Three-index inequalities that P, Q and G leave violated

Example 1: guanidine, in the valence orbitals of 6-31G

Guanidine (CH₅N₃, SMILES NC(N)=N, with its heavy atoms numbered from the left). Its nuclei are fixed at these points, in Å:
N1 0.073 −0.825 1.027
C 0 0.117 0.011
N3 −0.085 −0.425 −1.254
N4 0.009 1.376 0.146
H5 −0.169 −0.495 1.948
H6 −0.282 −1.745 0.817
H7 0.393 −1.301 −1.392
H8 0.086 0.257 −1.977
H9 −0.003 1.696 1.108
We keep 24 electrons in 21 localized RHF/6-31G valence orbitals, freeze 8 core electrons and leave out everything beyond the span of the intrinsic atomic orbitals (built on a minimal ANO-RCC basis). Filled in Hartree–Fock: 1 = sp(N1), 2 = σ(N1–C), 3 = σ(N1–H5), 4 = σ(N1–H6), 5 = σ(C–N3), 6 = σ(C–N4), 7 = π(C–N4), 8 = sp(N3), 9 = σ(N3–H7), 10 = σ(N3–H8), 11 = sp(N4), 12 = σ(N4–H9). Empty: 13 = σ*(N1–C), 14 = σ*(N1–H5), 15 = σ*(N1–H6), 16 = σ*(C–N3), 17 = σ*(C–N4), 18 = π*(C–N4), 19 = σ*(N3–H7), 20 = σ*(N3–H8), 21 = σ*(N4–H9).

H is the Hamiltonian in these orbitals, defined by its integrals rounded to doubles, and E₀ is its lowest singlet energy, in this finite basis and not the continuum. Energies are in millihartree, measured from the Hartree–Fock energy, rounded to −204.02772 hartree. Hartree–Fock means the solution that our iterations reach, which need not be the lowest. Bounds are proved, rounding errors included, and other numbers are only computed. The bounds are rounded outwards, and the windows between them come from the printed numbers. A solve can stop short of its optimum, usually by under 0.1 millihartree, so two solves of the same program can differ slightly.

A lower bound L comes from a semidefinite program that writes H − L as a sum of squares, plus terms that vanish at this electron number and spin. The P, Q and G conditions supply the squares O†O in which O is a sum of terms a_p a_q (P), of terms a†_p a†_q (Q), or of terms a†_p a_q and a constant (G). The T2′ condition supplies (C + u)†(C + u) + (C + v)(C + v)†, whose three-body parts cancel. Here C is a sum of cubic terms a†_p a_q a_r, and u and v are sums of single annihilators. The T1 condition supplies C†C + CC† with C a sum of terms a_p a_q a_r. For a singlet, T1 and T2′ each split by the spin of C, into a doublet and a quartet part. The quartet part of T2′ has no u or v, so it is plain T2. The dual program minimizes the energy over one- and two-electron density matrices that give the vanishing terms a zero mean and no allowed square a negative one. No real state need have these relaxed density matrices. A square's mean is a quadratic form in its coefficients, so each condition says that this form's matrix has no negative eigenvalue. To write it, we normal-order the terms with respect to Hartree–Fock, and count distinct products of spin-orbital operators as orthonormal.

An upper bound comes from a trial state, for which we try two or more choices of orbitals and starting point, suggested by a rough solve with the whole T2′ doublet, and keep the most promising. Apart from the bound, we compute the state's second-order perturbation correction, from a random sample of its terms if there are too many to sum.

A selected-CI trial state of about 1 million determinants in localized orbitals gives E₀ ≤ −244.3, and second-order perturbation theory would lower its energy by 0.58. P, Q and G give E₀ ≥ −323.1, so the window between the bounds is 78.8 wide.

We show by hand that no state has the relaxed density matrices of P, Q and G. Any C that is cubic in creators and annihilators has {C†, C} = C†C + CC† ≥ 0, and this anticommutator is at most a two-electron operator. To find short C that violate it, we take the terms that weigh most in the lowest eigenvectors of the T1 and T2 matrices, up to 900 for each spin and symmetry, and run a beam search over sums of up to four of them. Here are a few, picked for both violation and variety, with their coefficients rounded to integers. Spin orbitals are written as an orbital's number and a spin, n is a†a, and means are in thousandths. Everything is real, so ⟨{B†, A}⟩ = ⟨{A†, B}⟩.

Inequality 1 is of type T2, on 12 = σ(N4–H9), 18 = π*(C–N4) and 21 = σ*(N4–H9).
Let C = a†18↓ a21↑ a12↑.
{C†, C} = n18↓ + n12↑ n21↑ − n12↑ n18↓ − n18↓ n21↑
operator | trial state | relaxed
n18↓ | 34.2 | 53.1
n12↑ n21↑ | 1.7 | 2.5
n12↑ n18↓ | 32.8 | 46.7
n18↓ n21↑ | 1.5 | 10.4
At the relaxed density matrices:
⟨{C†, C}⟩ = 53.1 + 2.5 − 46.7 − 10.4 = −1.5
That is negative, where the trial state gives 1.6. Imposing T2′ on this triple of orbitals, with every choice of spins and any u and v, raises the lower bound by 0.04.

Inequality 2 is of type T1, on 7 = π(C–N4), 17 = σ*(C–N4) and 18 = π*(C–N4).
Let C = a18↑ a17↑ a7↑.
{C†, C} = 1 − n7↑ − n17↑ − n18↑ + n7↑ n17↑ + n7↑ n18↑ + n17↑ n18↑
operator | trial state | relaxed
n7↑ | 974.71 | 966.94
n17↑ | 10.97 | 14.43
n18↑ | 34.17 | 53.15
n7↑ n17↑ | 8.61 | 8.57
n7↑ n18↑ | 10.75 | 21.67
n17↑ n18↑ | 1.84 | 3.40
At the relaxed density matrices:
⟨{C†, C}⟩ = 1000 − 966.94 − 14.43 − 53.15 + 8.57 + 21.67 + 3.40 = −0.88
That is negative, where the trial state gives 1.35. Imposing T1 on this triple of orbitals, with every choice of spins, raises the lower bound by 0.02.

Inequality 3 is of type T1, on 7 = π(C–N4), 12 = σ(N4–H9) and 21 = σ*(N4–H9).
Let A = a21↑ a12↑ a7↓ and B = a12↑ a7↑ a21↓.
{A†, A} = 1 − n12↑ − n21↑ − n7↓ + n12↑ n21↑ + n7↓ n12↑ + n7↓ n21↑
{B†, B} = 1 − n7↑ − n12↑ − n21↓ + n7↑ n12↑ + n7↑ n21↓ + n12↑ n21↓
{A†, B} = −a†21↑ a†7↓ a21↓ a7↑
operator | trial state | relaxed
n12↑ | 988.5 | 986.0
n21↑ | 12.0 | 16.1
n7↓ | 974.7 | 966.9
n12↑ n21↑ | 1.7 | 2.5
n7↓ n12↑ | 964.5 | 957.7
n7↓ n21↑ | 10.9 | 8.1
a†21↑ a†7↓ a21↓ a7↑ | −0.3 | −1.0
n7↑ | 974.7 | 966.9
n21↓ | 12.0 | 16.1
n7↑ n12↑ | 963.8 | 957.0
n7↑ n21↓ | 10.9 | 8.1
n12↑ n21↓ | 3.1 | 3.6
At the relaxed density matrices:
⟨{A†, A}⟩ = 1000 − 986.0 − 16.1 − 966.9 + 2.5 + 957.7 + 8.1 = −0.7
⟨{B†, B}⟩ = 1000 − 966.9 − 986.0 − 16.1 + 957.0 + 8.1 + 3.6 = −0.3
⟨{A†, B}⟩ = 1.0
Take C = A − B. Then ⟨{C†, C}⟩ = −0.7 − 0.3 − 2·1.0 = −3.0.
That is negative, where the trial state gives 3.9. Imposing T1 on these triples of orbitals, with every choice of spins, raises the lower bound by 0.02.

Inequality 4 is of type T2, on 9 = σ(N3–H7), 10 = σ(N3–H8), 16 = σ*(C–N3) and 20 = σ*(N3–H8).
Let A = a†16↑ a20↑ a10↑ and B = a†16↑ a20↑ a9↑.
{A†, A} = n16↑ − n10↑ n16↑ + n10↑ n20↑ − n16↑ n20↑
{B†, B} = n16↑ − n9↑ n16↑ + n9↑ n20↑ − n16↑ n20↑
{A†, B} = −n16↑ a†10↑ a9↑ + n20↑ a†10↑ a9↑
operator | trial state | relaxed
n16↑ | 12.27 | 16.73
n10↑ n16↑ | 11.53 | 11.49
n10↑ n20↑ | 1.43 | 2.15
n16↑ n20↑ | 0.31 | 7.25
n16↑ a†10↑ a9↑ | −0.14 | −0.91
n20↑ a†10↑ a9↑ | 0.84 | 1.37
n9↑ n16↑ | 11.53 | 11.47
n9↑ n20↑ | 10.36 | 10.54
At the relaxed density matrices:
⟨{A†, A}⟩ = 16.73 − 11.49 + 2.15 − 7.25 = 0.14
⟨{B†, B}⟩ = 16.73 − 11.47 + 10.54 − 7.25 = 8.55
⟨{A†, B}⟩ = 0.91 + 1.37 = 2.28
Take C = 3A − B. Then ⟨{C†, C}⟩ = 9·0.14 + 8.55 − 6·2.28 = −3.87.
That is negative, where the trial state gives 21.65. Imposing T2′ on these triples of orbitals, with every choice of spins and any u and v, raises the lower bound by 0.04.

Inequality 5 is of type T2, on 2 = σ(N1–C), 5 = σ(C–N3), 7 = π(C–N4), 16 = σ*(C–N3) and 18 = π*(C–N4).
Let A = a†5↑ a18↑ a7↑, B = a†2↑ a18↑ a7↑ and D = a†16↓ a18↓ a18↑.
{A†, A} = n5↑ − n5↑ n7↑ − n5↑ n18↑ + n7↑ n18↑
{B†, B} = n2↑ − n2↑ n7↑ − n2↑ n18↑ + n7↑ n18↑
{D†, D} = n16↓ − n16↓ n18↑ + n18↑ n18↓ − n16↓ n18↓
{A†, B} = a†2↑ a5↑ − n7↑ a†2↑ a5↑ − n18↑ a†2↑ a5↑
{A†, D} = −a†7↑ a†16↓ a18↓ a5↑
{B†, D} = −a†7↑ a†16↓ a18↓ a2↑
operator | trial state | relaxed
n5↑ | 989.12 | 985.12
n5↑ n7↑ | 964.17 | 957.78
n5↑ n18↑ | 32.74 | 47.88
n7↑ n18↑ | 10.75 | 21.67
a†2↑ a5↑ | 1.49 | 1.47
n7↑ a†2↑ a5↑ | 1.50 | 1.14
n18↑ a†2↑ a5↑ | 0.03 | −1.41
a†7↑ a†16↓ a18↓ a5↑ | −2.29 | −4.77
n2↑ | 989.22 | 985.13
n2↑ n7↑ | 964.27 | 957.43
n2↑ n18↑ | 32.74 | 47.85
a†7↑ a†16↓ a18↓ a2↑ | −0.37 | −0.37
n16↓ | 12.27 | 16.73
n16↓ n18↑ | 2.32 | 6.54
n18↑ n18↓ | 18.71 | 27.39
n16↓ n18↓ | 1.35 | 4.15
At the relaxed density matrices:
⟨{A†, A}⟩ = 985.12 − 957.78 − 47.88 + 21.67 = 1.13
⟨{B†, B}⟩ = 985.13 − 957.43 − 47.85 + 21.67 = 1.52
⟨{D†, D}⟩ = 16.73 − 6.54 + 27.39 − 4.15 = 33.43
⟨{A†, B}⟩ = 1.47 − 1.14 + 1.41 = 1.74
⟨{A†, D}⟩ = 4.77
⟨{B†, D}⟩ = 0.37
Take C = 5A − 4B − D. Then ⟨{C†, C}⟩ = 25·1.13 + 16·1.52 + 33.43 − 40·1.74 − 10·4.77 + 8·0.37 = −28.34.
That is negative, where the trial state gives 130.33. Imposing T2′ on these triples of orbitals, with every choice of spins and any u and v, raises the lower bound by 0.03.

Inequality 6 is of type T2, on 7 = π(C–N4), 12 = σ(N4–H9), 13 = σ*(N1–C), 16 = σ*(C–N3), 18 = π*(C–N4) and 21 = σ*(N4–H9).
Let A = a†16↑ a21↑ a12↑, B = a†13↑ a21↑ a12↑ and D = a†18↑ a21↑ a7↑.
{A†, A} = n16↑ − n12↑ n16↑ + n12↑ n21↑ − n16↑ n21↑
{B†, B} = n13↑ − n12↑ n13↑ + n12↑ n21↑ − n13↑ n21↑
{D†, D} = n18↑ − n7↑ n18↑ + n7↑ n21↑ − n18↑ n21↑
{A†, B} = a†13↑ a16↑ − n12↑ a†13↑ a16↑ − n21↑ a†13↑ a16↑
{A†, D} = −a†12↑ a†18↑ a16↑ a7↑
{B†, D} = −a†12↑ a†18↑ a13↑ a7↑
operator | trial state | relaxed
n16↑ | 12.27 | 16.73
n12↑ n16↑ | 11.74 | 11.12
n12↑ n21↑ | 1.71 | 2.50
n16↑ n21↑ | 0.22 | 7.32
a†13↑ a16↑ | −0.45 | −0.41
n12↑ a†13↑ a16↑ | −0.70 | −0.87
n21↑ a†13↑ a16↑ | 0.06 | 0.54
a†12↑ a†18↑ a16↑ a7↑ | 1.94 | 5.27
n13↑ | 12.87 | 17.26
n12↑ n13↑ | 12.43 | 13.65
n13↑ n21↑ | 0.27 | 5.67
a†12↑ a†18↑ a13↑ a7↑ | 1.29 | 3.90
n18↑ | 34.17 | 53.15
n7↑ n18↑ | 10.75 | 21.67
n7↑ n21↑ | 11.16 | 9.16
n18↑ n21↑ | 0.61 | 8.01
At the relaxed density matrices:
⟨{A†, A}⟩ = 16.73 − 11.12 + 2.50 − 7.32 = 0.79
⟨{B†, B}⟩ = 17.26 − 13.65 + 2.50 − 5.67 = 0.44
⟨{D†, D}⟩ = 53.15 − 21.67 + 9.16 − 8.01 = 32.63
⟨{A†, B}⟩ = −0.41 + 0.87 − 0.54 = −0.08
⟨{A†, D}⟩ = −5.27
⟨{B†, D}⟩ = −3.90
Take C = 3A + 3B + D. Then ⟨{C†, C}⟩ = 9·0.79 + 9·0.44 + 32.63 − 18·0.08 − 6·5.27 − 6·3.90 = −12.76.
That is negative, where the trial state gives 53.11. Imposing T2′ on these triples of orbitals, with every choice of spins and any u and v, raises the lower bound by 0.11.

Inequality 7 is of type T2, on 12 = σ(N4–H9), 13 = σ*(N1–C), 16 = σ*(C–N3) and 21 = σ*(N4–H9).
Let A = a†16↓ a21↓ a12↑, B = a†16↑ a21↑ a12↑, D = a†13↓ a21↓ a12↑ and F = a†13↑ a21↑ a12↑.
{A†, A} = n16↓ − n12↑ n16↓ + n12↑ n21↓ − n16↓ n21↓
{B†, B} = n16↑ − n12↑ n16↑ + n12↑ n21↑ − n16↑ n21↑
{D†, D} = n13↓ − n12↑ n13↓ + n12↑ n21↓ − n13↓ n21↓
{F†, F} = n13↑ − n12↑ n13↑ + n12↑ n21↑ − n13↑ n21↑
{A†, B} = a†16↑ a†21↓ a16↓ a21↑
{A†, D} = a†13↓ a16↓ − n12↑ a†13↓ a16↓ − n21↓ a†13↓ a16↓
{A†, F} = a†13↑ a†21↓ a16↓ a21↑
{B†, D} = a†21↑ a†13↓ a21↓ a16↑
{B†, F} = a†13↑ a16↑ − n12↑ a†13↑ a16↑ − n21↑ a†13↑ a16↑
{D†, F} = a†13↑ a†21↓ a13↓ a21↑
operator | trial state | relaxed
n16↓ | 12.27 | 16.73
n12↑ n16↓ | 12.06 | 11.78
n12↑ n21↓ | 3.08 | 3.60
n16↓ n21↓ | 0.22 | 7.32
a†16↑ a†21↓ a16↓ a21↑ | 0.03 | −0.97
a†13↓ a16↓ | −0.45 | −0.41
n12↑ a†13↓ a16↓ | −0.49 | −0.02
n21↓ a†13↓ a16↓ | 0.06 | 0.54
a†13↑ a†21↓ a16↓ a21↑ | −0.01 | −0.86
n16↑ | 12.27 | 16.73
n12↑ n16↑ | 11.74 | 11.12
n12↑ n21↑ | 1.71 | 2.50
n16↑ n21↑ | 0.22 | 7.32
a†21↑ a†13↓ a21↓ a16↑ | −0.01 | −0.86
a†13↑ a16↑ | −0.45 | −0.41
n12↑ a†13↑ a16↑ | −0.70 | −0.87
n21↑ a†13↑ a16↑ | 0.06 | 0.54
n13↓ | 12.87 | 17.26
n12↑ n13↓ | 12.58 | 13.75
n13↓ n21↓ | 0.27 | 5.67
a†13↑ a†21↓ a13↓ a21↑ | 0.03 | −0.28
n13↑ | 12.87 | 17.26
n12↑ n13↑ | 12.43 | 13.65
n13↑ n21↑ | 0.27 | 5.67
At the relaxed density matrices:
⟨{A†, A}⟩ = 16.73 − 11.78 + 3.60 − 7.32 = 1.23
⟨{B†, B}⟩ = 16.73 − 11.12 + 2.50 − 7.32 = 0.79
⟨{D†, D}⟩ = 17.26 − 13.75 + 3.60 − 5.67 = 1.44
⟨{F†, F}⟩ = 17.26 − 13.65 + 2.50 − 5.67 = 0.44
⟨{A†, B}⟩ = −0.97
⟨{A†, D}⟩ = −0.41 + 0.02 − 0.54 = −0.93
⟨{A†, F}⟩ = −0.86
⟨{B†, D}⟩ = −0.86
⟨{B†, F}⟩ = −0.41 + 0.87 − 0.54 = −0.08
⟨{D†, F}⟩ = −0.28
Take C = A + B + D + F. Then ⟨{C†, C}⟩ = 1.23 + 0.79 + 1.44 + 0.44 − 2·0.97 − 2·0.93 − 2·0.86 − 2·0.86 − 2·0.08 − 2·0.28 = −4.06.
That is negative, where the trial state gives 10.49. Imposing T2′ on these triples of orbitals, with every choice of spins and any u and v, raises the lower bound by 0.01.

Now we try longer operators. For each condition below we find the lowest eigenvector of its whole matrix at the relaxed density matrices of P, Q and G. We rank its cubic terms by their squared coefficient times their diagonal element's height above that eigenvalue. We take the highest, with every choice of spins on the same orbitals, and impose the condition on those alone, with any u and v for T2′. The eigenvalues are those of that smaller matrix, in thousandths. A negative eigenvalue is a violation, and any above −0.05 is shown as 0.

T1 doublet:
cubic terms | lowest eigenvalue | fifth | E₀ ≥ | gain
14 | −1.4 | 0 | −323.1 | 0.0
42 | −4.1 | −0.6 | −322.6 | 0.5
148 | −6.5 | −3.8 | −321.4 | 1.7
429 | −8.7 | −5.8 | −318.0 | 5.1
1387 | −10.6 | −8.3 | −304.2 | 18.9
3080 (all) | −11.0 | −10.4 | −288.9 | 34.2

T2 quartet:
cubic terms | lowest eigenvalue | fifth | E₀ ≥ | gain
10 | −0.7 | 0 | −323.1 | 0.0
30 | −2.0 | −0.3 | −323.0 | 0.1
100 | −5.0 | −2.2 | −321.6 | 1.5
300 | −7.5 | −4.5 | −318.7 | 4.4
1000 | −9.2 | −6.1 | −313.4 | 9.7
4410 (all) | −9.9 | −9.1 | −286.2 | 36.9

T2′ doublet:
cubic terms | lowest eigenvalue | fifth | E₀ ≥ | gain
14 | 0 | 0 | −323.1 | 0.0
48 | −9.2 | 0 | −322.1 | 1.0
159 | −20.1 | −3.0 | −317.7 | 5.4
482 | −28.0 | −10.8 | −307.1 | 16.0
1533 | −34.1 | −19.6 | −283.5 | 39.6
4268 | −37.4 | −25.1 | −261.0 | 62.1
9261 (all) | −38.2 | −33.1 | −247.2 | 75.9

Example 2: cyanamide with its C–N3 bond stretched to 1.85 Å, in the valence orbitals of 6-31G

The definitions and methods carry over from above, with every symbol now referring to this example.

Cyanamide (CH₂N₂, SMILES NC#N, with its heavy atoms numbered from the left), with its C–N3 bond stretched from 1.15 to 1.85 Å. Its nuclei are fixed at these points, in Å:
N1 −1.325 0.071 0
C −0.007 −0.005 0
N3 1.843 −0.009 0
H4 −1.791 −0.199 −0.853
H5 −1.791 −0.199 0.853
We keep 16 electrons in 14 localized RHF/6-31G valence orbitals, freeze 6 core electrons and leave out everything beyond the span of the intrinsic atomic orbitals (built on a minimal ANO-RCC basis). Filled in Hartree–Fock: 1 = σ(N1–C), 2 = π(N1–C), 3 = σ(N1–H4), 4 = σ(N1–H5), 5 = σ(C–N3), 6 = πz(C–N3), 7 = s(N3), 8 = p(N3). Empty: 9 = σ*(N1–C), 10 = π*(N1–C), 11 = σ*(N1–H4), 12 = σ*(N1–H5), 13 = σ*(C–N3), 14 = πz*(C–N3).

Energies are in millihartree, measured from the Hartree–Fock energy, rounded to −147.54166 hartree.

A selected-CI trial state of about 1 million determinants in natural orbitals gives E₀ ≤ −279.2, and second-order perturbation theory would lower its energy by 0.03. P, Q and G give E₀ ≥ −352.0, so the window between the bounds is 72.8 wide.

Inequality 1 is of type T2, on 5 = σ(C–N3), 6 = πz(C–N3) and 13 = σ*(C–N3).
Let C = a†6↓ a13↑ a5↑.
{C†, C} = n6↓ + n5↑ n13↑ − n5↑ n6↓ − n6↓ n13↑
operator | trial state | relaxed
n6↓ | 845.7 | 834.9
n5↑ n13↑ | 22.5 | 21.8
n5↑ n6↓ | 805.1 | 797.5
n6↓ n13↑ | 51.6 | 62.2
At the relaxed density matrices:
⟨{C†, C}⟩ = 834.9 + 21.8 − 797.5 − 62.2 = −3.0
That is negative, where the trial state gives 11.5. Imposing T2′ on this triple of orbitals, with every choice of spins and any u and v, raises the lower bound by 0.02.

Inequality 2 is of type T2, on 2 = π(N1–C), 5 = σ(C–N3) and 13 = σ*(C–N3).
Let C = a†2↑ a13↑ a5↑.
{C†, C} = n2↑ − n2↑ n5↑ − n2↑ n13↑ + n5↑ n13↑
operator | trial state | relaxed
n2↑ | 986.53 | 969.90
n2↑ n5↑ | 923.75 | 915.40
n2↑ n13↑ | 70.46 | 76.73
n5↑ n13↑ | 22.53 | 21.81
At the relaxed density matrices:
⟨{C†, C}⟩ = 969.90 − 915.40 − 76.73 + 21.81 = −0.42
That is negative, where the trial state gives 14.85. Imposing T2′ on this triple of orbitals, with every choice of spins and any u and v, raises the lower bound by 0.02.

Inequality 3 is of type T1, on 1 = σ(N1–C), 5 = σ(C–N3), 9 = σ*(N1–C) and 13 = σ*(C–N3).
Let A = a13↑ a9↑ a1↑ and B = a13↑ a9↑ a5↑.
{A†, A} = 1 − n1↑ − n9↑ − n13↑ + n1↑ n9↑ + n1↑ n13↑ + n9↑ n13↑
{B†, B} = 1 − n5↑ − n9↑ − n13↑ + n5↑ n9↑ + n5↑ n13↑ + n9↑ n13↑
{A†, B} = −a†1↑ a5↑ + n9↑ a†1↑ a5↑ + n13↑ a†1↑ a5↑
operator | trial state | relaxed
n1↑ | 986.2 | 982.2
n9↑ | 14.2 | 20.0
n13↑ | 72.0 | 84.7
n1↑ n9↑ | 5.8 | 5.6
n1↑ n13↑ | 67.2 | 74.0
n9↑ n13↑ | 1.2 | 7.2
a†1↑ a5↑ | 13.4 | 10.7
n9↑ a†1↑ a5↑ | 1.3 | 1.2
n13↑ a†1↑ a5↑ | 12.3 | 13.5
n5↑ | 936.4 | 932.3
n5↑ n9↑ | 11.9 | 11.1
n5↑ n13↑ | 22.5 | 21.8
At the relaxed density matrices:
⟨{A†, A}⟩ = 1000 − 982.2 − 20.0 − 84.7 + 5.6 + 74.0 + 7.2 = −0.1
⟨{B†, B}⟩ = 1000 − 932.3 − 20.0 − 84.7 + 11.1 + 21.8 + 7.2 = 3.1
⟨{A†, B}⟩ = −10.7 + 1.2 + 13.5 = 4.0
Take C = A − B. Then ⟨{C†, C}⟩ = −0.1 + 3.1 − 2·4.0 = −5.0.
That is negative, where the trial state gives 14.4. Imposing T1 on these triples of orbitals, with every choice of spins, raises the lower bound by 0.14.

Inequality 4 is of type T1, on 2 = π(N1–C), 4 = σ(N1–H5) and 12 = σ*(N1–H5).
Let A = a12↑ a4↑ a2↓ and B = a4↑ a2↑ a12↓.
{A†, A} = 1 − n4↑ − n12↑ − n2↓ + n4↑ n12↑ + n2↓ n4↑ + n2↓ n12↑
{B†, B} = 1 − n2↑ − n4↑ − n12↓ + n2↑ n4↑ + n2↑ n12↓ + n4↑ n12↓
{A†, B} = −a†12↑ a†2↓ a12↓ a2↑
operator | trial state | relaxed
n4↑ | 987.7 | 983.1
n12↑ | 12.5 | 19.0
n2↓ | 986.5 | 969.9
n4↑ n12↑ | 2.9 | 4.1
n2↓ n4↑ | 975.2 | 959.5
n2↓ n12↑ | 11.6 | 8.1
a†12↑ a†2↓ a12↓ a2↑ | −0.2 | −1.7
n2↑ | 986.5 | 969.9
n12↓ | 12.5 | 19.0
n2↑ n4↑ | 974.7 | 958.9
n2↑ n12↓ | 11.6 | 8.1
n4↑ n12↓ | 4.4 | 5.0
At the relaxed density matrices:
⟨{A†, A}⟩ = 1000 − 983.1 − 19.0 − 969.9 + 4.1 + 959.5 + 8.1 = −0.3
⟨{B†, B}⟩ = 1000 − 969.9 − 983.1 − 19.0 + 958.9 + 8.1 + 5.0 = 0.0
⟨{A†, B}⟩ = 1.7
Take C = A − B. Then ⟨{C†, C}⟩ = −0.3 + 0.0 − 2·1.7 = −3.7.
That is negative, where the trial state gives 6.6. Imposing T1 on these triples of orbitals, with every choice of spins, raises the lower bound by 0.03.

Inequality 5 is of type T1, on 5 = σ(C–N3), 6 = πz(C–N3), 13 = σ*(C–N3) and 14 = πz*(C–N3).
Let A = a14↑ a13↑ a5↑ and B = a13↑ a6↑ a5↑.
{A†, A} = 1 − n5↑ − n13↑ − n14↑ + n5↑ n13↑ + n5↑ n14↑ + n13↑ n14↑
{B†, B} = 1 − n5↑ − n6↑ − n13↑ + n5↑ n6↑ + n5↑ n13↑ + n6↑ n13↑
{A†, B} = a†14↑ a6↑ − n5↑ a†14↑ a6↑ − n13↑ a†14↑ a6↑
operator | trial state | relaxed
n5↑ | 936.4 | 932.3
n13↑ | 72.0 | 84.7
n14↑ | 156.7 | 180.6
n5↑ n13↑ | 22.5 | 21.8
n5↑ n14↑ | 135.7 | 153.8
n13↑ n14↑ | 16.5 | 21.6
a†14↑ a6↑ | −86.4 | −85.0
n5↑ a†14↑ a6↑ | −78.9 | −79.4
n13↑ a†14↑ a6↑ | −8.2 | −11.0
n6↑ | 845.7 | 834.9
n5↑ n6↑ | 796.2 | 783.3
n6↑ n13↑ | 49.6 | 61.3
At the relaxed density matrices:
⟨{A†, A}⟩ = 1000 − 932.3 − 84.7 − 180.6 + 21.8 + 153.8 + 21.6 = −0.4
⟨{B†, B}⟩ = 1000 − 932.3 − 834.9 − 84.7 + 783.3 + 21.8 + 61.3 = 14.5
⟨{A†, B}⟩ = −85.0 + 79.4 + 11.0 = 5.4
Take C = 3A − B. Then ⟨{C†, C}⟩ = −9·0.4 + 14.5 − 6·5.4 = −21.5.
That is negative, where the trial state gives 96.4. Imposing T1 on these triples of orbitals, with every choice of spins, raises the lower bound by 0.01.

Inequality 6 is of type T1, on 5 = σ(C–N3), 7 = s(N3), 10 = π*(N1–C) and 13 = σ*(C–N3).
Let A = a13↑ a5↑ a13↓, B = a10↑ a5↑ a10↓ and D = a7↑ a5↑ a7↓.
{A†, A} = 1 − n5↑ − n13↑ − n13↓ + n5↑ n13↑ + n5↑ n13↓ + n13↑ n13↓
{B†, B} = 1 − n5↑ − n10↑ − n10↓ + n5↑ n10↑ + n5↑ n10↓ + n10↑ n10↓
{D†, D} = 1 − n5↑ − n7↑ − n7↓ + n5↑ n7↑ + n5↑ n7↓ + n7↑ n7↓
{A†, B} = a†13↑ a†13↓ a10↓ a10↑
{A†, D} = a†13↑ a†13↓ a7↓ a7↑
{B†, D} = a†10↑ a†10↓ a7↓ a7↑
operator | trial state | relaxed
n5↑ | 936.43 | 932.32
n13↑ | 71.99 | 84.69
n13↓ | 71.99 | 84.69
n5↑ n13↑ | 22.53 | 21.81
n5↑ n13↓ | 51.65 | 52.09
n13↑ n13↓ | 18.81 | 35.04
a†13↑ a†13↓ a10↓ a10↑ | 6.24 | 13.39
a†13↑ a†13↓ a7↓ a7↑ | −55.25 | −71.82
n10↑ | 157.07 | 165.07
n10↓ | 157.07 | 165.07
n5↑ n10↑ | 138.51 | 131.87
n5↑ n10↓ | 127.95 | 120.93
n10↑ n10↓ | 13.98 | 28.09
a†10↑ a†10↓ a7↓ a7↑ | −7.72 | −9.31
n7↑ | 991.96 | 988.33
n7↓ | 991.96 | 988.33
n5↑ n7↑ | 928.62 | 924.14
n5↑ n7↓ | 929.39 | 924.73
n7↑ n7↓ | 989.01 | 985.90
At the relaxed density matrices:
⟨{A†, A}⟩ = 1000 − 932.32 − 84.69 − 84.69 + 21.81 + 52.09 + 35.04 = 7.24
⟨{B†, B}⟩ = 1000 − 932.32 − 165.07 − 165.07 + 131.87 + 120.93 + 28.09 = 18.43
⟨{D†, D}⟩ = 1000 − 932.32 − 988.33 − 988.33 + 924.14 + 924.73 + 985.90 = 925.79
⟨{A†, B}⟩ = 13.39
⟨{A†, D}⟩ = −71.82
⟨{B†, D}⟩ = −9.31
Take C = 10A − 5B + D. Then ⟨{C†, C}⟩ = 100·7.24 + 25·18.43 + 925.79 − 100·13.39 − 20·71.82 + 10·9.31 = −571.76.
That is negative, where the trial state gives 1279.62. Imposing T1 on these triples of orbitals, with every choice of spins, raises the lower bound by 0.06.

Inequality 7 is of type T1, on 2 = π(N1–C), 3 = σ(N1–H4), 10 = π*(N1–C), 11 = σ*(N1–H4) and 14 = πz*(C–N3).
Let A = a11↑ a3↑ a2↓, B = a3↑ a2↑ a11↓, D = a14↑ a3↑ a2↓ and F = a14↑ a11↑ a10↓.
{A†, A} = 1 − n3↑ − n11↑ − n2↓ + n3↑ n11↑ + n2↓ n3↑ + n2↓ n11↑
{B†, B} = 1 − n2↑ − n3↑ − n11↓ + n2↑ n3↑ + n2↑ n11↓ + n3↑ n11↓
{D†, D} = 1 − n3↑ − n14↑ − n2↓ + n3↑ n14↑ + n2↓ n3↑ + n2↓ n14↑
{F†, F} = 1 − n11↑ − n14↑ − n10↓ + n11↑ n14↑ + n10↓ n11↑ + n10↓ n14↑
{A†, B} = −a†11↑ a†2↓ a11↓ a2↑
{A†, D} = −a†11↑ a14↑ + n3↑ a†11↑ a14↑ + n2↓ a†11↑ a14↑
{A†, F} = −a†3↑ a†2↓ a10↓ a14↑
{B†, D} = −a†2↑ a†11↓ a2↓ a14↑
{B†, F} = 0
{D†, F} = a†3↑ a†2↓ a10↓ a11↑
operator | trial state | relaxed
n3↑ | 987.75 | 983.12
n11↑ | 12.46 | 19.02
n2↓ | 986.53 | 969.90
n3↑ n11↑ | 2.92 | 4.08
n2↓ n3↑ | 975.19 | 959.46
n2↓ n11↑ | 11.59 | 8.12
a†11↑ a†2↓ a11↓ a2↑ | −0.16 | −1.68
a†11↑ a14↑ | −12.00 | −16.15
n3↑ a†11↑ a14↑ | −12.34 | −16.28
n2↓ a†11↑ a14↑ | −12.08 | −15.57
a†3↑ a†2↓ a10↓ a14↑ | −7.29 | −25.46
n2↑ | 986.53 | 969.90
n11↓ | 12.46 | 19.02
n2↑ n3↑ | 974.72 | 958.87
n2↑ n11↓ | 11.59 | 8.12
n3↑ n11↓ | 4.42 | 5.04
a†2↑ a†11↓ a2↓ a14↑ | −0.16 | −0.99
n14↑ | 156.67 | 180.55
n3↑ n14↑ | 153.50 | 169.78
n2↓ n14↑ | 154.46 | 170.21
a†3↑ a†2↓ a10↓ a11↑ | −18.17 | −24.03
n10↓ | 157.07 | 165.07
n11↑ n14↑ | 1.88 | 11.21
n10↓ n11↑ | 2.75 | 11.03
n10↓ n14↑ | 48.04 | 66.54
At the relaxed density matrices:
⟨{A†, A}⟩ = 1000 − 983.12 − 19.02 − 969.90 + 4.08 + 959.46 + 8.12 = −0.38
⟨{B†, B}⟩ = 1000 − 969.90 − 983.12 − 19.02 + 958.87 + 8.12 + 5.04 = −0.01
⟨{D†, D}⟩ = 1000 − 983.12 − 180.55 − 969.90 + 169.78 + 959.46 + 170.21 = 165.88
⟨{F†, F}⟩ = 1000 − 19.02 − 180.55 − 165.07 + 11.21 + 11.03 + 66.54 = 724.14
⟨{A†, B}⟩ = 1.68
⟨{A†, D}⟩ = 16.15 − 16.28 − 15.57 = −15.70
⟨{A†, F}⟩ = 25.46
⟨{B†, D}⟩ = 0.99
⟨{D†, F}⟩ = −24.03
Take C = 20A − 10B + 2D − F. Then ⟨{C†, C}⟩ = −400·0.38 − 100·0.01 + 4·165.88 + 724.14 − 400·1.68 − 80·15.70 − 40·25.46 − 40·0.99 + 4·24.03 = −1655.22.
That is negative, where the trial state gives 1635.35. Imposing T1 on these triples of orbitals, with every choice of spins, raises the lower bound by 0.17.

Now we try longer operators.

T1 doublet:
cubic terms | lowest eigenvalue | fifth | E₀ ≥ | gain
12 | −14.1 | 0 | −351.7 | 0.3
36 | −19.4 | 0 | −350.8 | 1.2
122 | −22.3 | −7.5 | −348.6 | 3.4
403 | −23.9 | −13.4 | −343.7 | 8.3
910 (all) | −24.1 | −20.5 | −324.6 | 27.4

T1 quartet:
cubic terms | lowest eigenvalue | fifth | E₀ ≥ | gain
10 | −4.8 | 0 | −352.0 | 0.0
30 | −9.8 | 0 | −351.7 | 0.3
100 | −11.7 | 0 | −351.5 | 0.5
364 (all) | −12.1 | −5.8 | −345.3 | 6.7

T2 quartet:
cubic terms | lowest eigenvalue | fifth | E₀ ≥ | gain
10 | −16.5 | 0 | −351.6 | 0.4
30 | −22.1 | 0 | −350.9 | 1.1
100 | −24.7 | −4.1 | −350.4 | 1.6
300 | −25.6 | −10.5 | −349.4 | 2.6
1274 (all) | −25.8 | −18.5 | −324.7 | 27.3

T2′ doublet:
cubic terms | lowest eigenvalue | fifth | E₀ ≥ | gain
16 | −9.9 | 0 | −351.6 | 0.4
45 | −33.8 | −3.6 | −348.6 | 3.4
151 | −48.9 | −17.3 | −341.0 | 11.0
431 | −56.6 | −24.4 | −327.7 | 24.3
1380 | −60.1 | −31.1 | −304.9 | 47.1
2744 (all) | −60.5 | −49.4 | −287.2 | 64.8